Casimir bounds for Mn₁₁ as an 11-site fragment of the triangular lattice

Sites 1…5, 7 are Mn³⁺ (s = 2); sites 6, 8, 9, 10, 11 are Mn²⁺ (s = 5/2). H = Σ J Sᵢ·Sⱼ over 12 bonds (model values, cm⁻¹):
J = 6 on 1–5, 2–3, 2–6, 3–6, 4–7, 5–8, 7–11
J = 3 on 6–9, 6–10, 8–9, 9–10, 10–11
Bound E₀, the lowest of its 1.2×10⁸ energies, by splitting H into solvable pieces.

Bounds are rounded outwards (lower ones down, upper ones up). Gaps, the slack and its shares come from the printed numbers.

If H is a sum of pieces, E₀ is at least the sum of their lowest eigenvalues. S(A) sums the spins on the sites A, so S(A)² = Σ s(s+1) + 2Σ Sᵢ·Sⱼ. Two such spins of sizes a and b, coupled to c (written a ⊗ b → c), have S(A)·S(B) = [c(c+1) − a(a+1) − b(b+1)]/2. Images are under the 4 symmetries generated by (2 3) and (1 4)(5 7)(8 11)(9 10).

Minimizing each bond, E₀ ≥ −3×6×2×(2 + 1) − 4×6×2×(5/2 + 1) − 5×3×(5/2)×(5/2 + 1) = −407.25. That would need S₆·S(2,3,9,10) = −2×7 − 2×8.75 = −31.5, below its minimum −25.

A star is a site with some of its neighbours. A linear program shares the couplings among stars:
  1.5 S₉·S(6,8,10) ≥ −1.5×(5/2)×(15/2 + 1) = −31.875; likewise S₁₀·S(6,9,11)
  3 S₂·S(3,6) ≥ −3×2×(9/2 + 1) = −33; likewise S₃·S(2,6)
  6 S₅·S(1,8) ≥ −6×2×(9/2 + 1) = −66; likewise S₇·S(4,11)
  3 S₆·S(2,3) ≥ −3×(5/2)×(4 + 1) = −37.5
  1.5 S₉·S(6,8) ≥ −1.5×(5/2)×(5 + 1) = −22.5; likewise S₁₀·S(6,11)
Pairs in several pieces get their full J: 2×3 = 6 on 2–3, 2–6; 2×1.5 = 3 on 6–9, 8–9, 9–10 (and pairs equivalent by symmetry). So E₀ ≥ −2×31.875 − 2×33 − 2×66 − 37.5 − 2×22.5 = −344.25. No weights do better: ⟨Sᵢ·Sⱼ⟩ = −6 on 1–5, 4–7; −4.75 on 2–3; −6.25 on 2–6, 3–6, 6–9, 6–10, 9–10; −5 on 5–8, 7–11; −8.75 on 8–9, 10–11 obeys all such inequalities at this energy. But it makes S(2,3,6)² = 20.75 + 2×(−4.75 − 2×6.25) = −13.75, below its minimum 0.75.

Adding triangles:
  3 S(2,3,6)² ≥ 3×(1/2)×(3/2) = 2.25
  6 S₅·S(1,8) ≥ −6×2×(9/2 + 1) = −66; likewise S₇·S(4,11)
  1.5 S(6,9,10)² ≥ 1.5×(1/2)×(3/2) = 1.125
  3 S₈·S₉ ≥ −3×(5/2)×(5/2 + 1) = −26.25; likewise S₁₀·S₁₁
Subtract the squares' s(s+1) terms, 6×6 + 7.5×8.75 = 101.625. So E₀ ≥ 2.25 − 2×66 + 1.125 − 2×26.25 − 101.625 = −282.75.

S(A)², S(B)² and S(A)·S(B) commute, so mixed pieces are solvable too, bonded or not:
  −(3/20) S(2,3,8)·S(6,9,10) + (1/20) S(2,3,8)² + (1/8) S(6,9,10)² is least at 1/2 ⊗ 1/2 → 1: −(3/20)×(1/4) + (1/20)×(3/4) + (1/8)×(3/4) = 3/32 [2 images]
  (9/10) S₆·S(2,3,9,10) + (1/5) S(2,3,9,10)² is least at 5/2 ⊗ 5 → 5/2: (9/10)×(−15) + (1/5)×30 = −15/2
  −(1/10) S(8,9)·S(2,3,6) + (1/40) S(8,9)² + (27/20) S(2,3,6)² is least at 1 ⊗ 1/2 → 3/2: −(1/10)×(1/2) + (1/40)×2 + (27/20)×(3/4) = 81/80 [2 images]
  (29/20) S₉·S(6,8,10) + (11/40) S(6,8,10)² is least at 5/2 ⊗ 13/2 → 4: (29/20)×(−75/4) + (11/40)×(195/4) = −441/32 [2 images]
  6 S₅·S(1,8) ≥ −6×2×(9/2 + 1) = −66; likewise S₇·S(4,11)
  −(3/10) S₆·S(8,9) + (13/40) S(8,9)² is least at 5/2 ⊗ 1 → 7/2: −(3/10)×(5/2) + (13/40)×2 = −1/10 [2 images]
  −(2/5) S₉·S(10,11) + (1/2) S(10,11)² is least at 5/2 ⊗ 1 → 7/2: −(2/5)×(5/2) + (1/2)×2 = 0 [2 images]
Pairs in several pieces get their full J: 2×27/10 + 2/5 + 2×1/10 = 6 on 2–3; 2×27/10 + 9/10 − 2×3/20 = 6 on 2–6; 1/10 − 1/10 = 0 on 2–8; 2/5 − 1/10 − 2×3/20 = 0 on 2–9; 11/20 − 1/10 − 3/20 − 3/10 = 0 on 6–8; 29/20 + 9/10 + 11/20 + 2×1/4 − 1/10 − 3/10 = 3 on 6–9; 29/20 + 1 + 13/20 + 1/20 − 3/20 = 3 on 8–9; 11/20 − 3/20 − 2/5 = 0 on 8–10; 2×29/20 + 2/5 + 2×1/4 − 2×2/5 = 3 on 9–10 (and pairs equivalent by symmetry). Subtract the squares' s(s+1) terms, 6×6 + 9×(35/4) = 459/4. So E₀ ≥ 2×3/32 − 15/2 + 2×81/80 − 2×441/32 − 2×66 − 2×1/10 − 459/4 = −1399/5.

Any state's mean energy bounds E₀ from above. A collinear state with 2, 3, 5, 7, 9, 10 down frustrates 2–3, 9–10 and gives −4×30 − 2×24 − 4×18.75 + 18.75 + 24 = −200.25. In a coupled state Sᵢ acts as gᵢS(A) (projection theorem), with g = 1 at first. Joining A to B adds the energy K times the product S(A)·S(B), where K = Σ J gᵢgⱼ over the bonds between them:
  Align S(1,8) to 9/2: g = 4/9 for s = 2 and 5/9 for s = 5/2.
  Align S(4,11) to 9/2: g = 4/9 for s = 2 and 5/9 for s = 5/2.
  S₂ with S₃, 2 ⊗ 2 → 2: product (6 − 6 − 6)/2 = −3, K = 6, energy −18; g scales by 1/2 and 1/2.
  S(2,3) with S₆, 2 ⊗ 5/2 → 1/2: product (0.75 − 6 − 8.75)/2 = −7, K = 2×6×(1/2) = 6, energy −42; g scales by (6 − 7)/0.75 = −4/3 and 7/3.
  S(2,3,6) with S₁₀, 1/2 ⊗ 5/2 → 2: product (6 − 0.75 − 8.75)/2 = −1.75, K = 3×(7/3) = 7, energy −12.25; g scales by (0.75 − 1.75)/6 = −1/6 and 7/6.
  S(4,11) with S₇, 9/2 ⊗ 2 → 5/2: product (8.75 − 24.75 − 6)/2 = −11, K = 6×(4/9) + 6×(5/9) = 6, energy −66; g scales by (24.75 − 11)/8.75 = 11/7 and −4/7.
  S(1,8) with S₅, 9/2 ⊗ 2 → 5/2: product (8.75 − 24.75 − 6)/2 = −11, K = 6×(4/9) + 6×(5/9) = 6, energy −66; g scales by (24.75 − 11)/8.75 = 11/7 and −4/7.
  S(4,7,11) with S₉, 5/2 ⊗ 5/2 → 5: product (30 − 8.75 − 8.75)/2 = 6.25, K = 0, energy 0; g scales by 1/2 and 1/2.
  S(2,3,6,10) with S(4,7,9,11), 2 ⊗ 5 → 3: product (12 − 6 − 30)/2 = −12, K = 3×(−7/18)×(1/2) + 3×(1/2)×(7/6) + 3×(55/126)×(7/6) = 97/36, energy −97/3; g scales by (6 − 12)/12 = −1/2 and 3/2.
  S(1,5,8) with S(2,3,4,6,7,9,10,11), 5/2 ⊗ 3 → 1/2: product (0.75 − 8.75 − 12)/2 = −10, K = 3×(3/4)×(55/63) = 55/28, energy −275/14.
So E₀ ≤ −18 − 42 − 12.25 − 2×66 − 97/3 − 275/14 = −21523/84, with S = 1/2.

method | certified E₀ | relative gap to −263.85
12 bonds | ≥ −407.25 | 54%
+ 25 stars | ≥ −344.25 | 30%
+ 2 triangles | ≥ −282.75 | 7.2%
13 pieces as above | ≥ −279.80 | 6.0%
best mixed pieces found on pairs, ≤ 6 connected sites, stars or bicliques (0.3 s) | ≥ −279.34 | 5.9%
SDP, ⟨O†O⟩ ≥ 0 for O linear in the spins (26 moments, <0.1 s) | ≥ −313.08 | 19%
SDP, O quadratic (612 moments, 0.5 s) | ≥ −266.85 | 1.1%
collinear | ≤ −200.25 | 24%
coupled | ≤ −256.22 | 2.9%
matrix-product state (80 multiplets kept, S = 1/2, 3 s) | ≤ −263.85 | 0

Uncertified ⟨Sᵢ·Sⱼ⟩, averaged over images, in the matrix-product state (coupled state in brackets): −5.07 (−4.89) on 1–5, −3.00 (−3.00) on 2–3, −3.35 (−3.50) on 2–6, −5.85 (−6.11) on 5–8, −3.10 (−0.88) on 6–9, −7.33 (−6.33) on 8–9, −4.02 (−7.00) on 9–10. The last split's slack, −263.85 + 279.8 = 15.95, divides among its pieces by how far their means in that state (from unrounded correlations) exceed their minima:
piece | mean | minimum | share with images
−0.15 S(2,3,8)·S(6,9,10) + 0.05 S(2,3,8)² + 0.125 S(6,9,10)² | 1.86 | 3/32 | 22%
−0.4 S₉·S(10,11) + 0.5 S(10,11)² | 1.74 | 0 | 22%
1.45 S₉·S(6,8,10) + 0.275 S(6,8,10)² | −12.3 | −441/32 | 19%
−0.3 S₆·S(8,9) + 0.325 S(8,9)² | 1.1 | −0.1 | 15%
−0.1 S(8,9)·S(2,3,6) + 0.025 S(8,9)² + 1.35 S(2,3,6)² | 1.97 | 1.0125 | 12%
6 S₅·S(1,8) | −65.53 | −66 | 6%
0.9 S₆·S(2,3,9,10) + 0.2 S(2,3,9,10)² | −6.78 | −7.5 | 5%
Rounding makes the shares total 101%.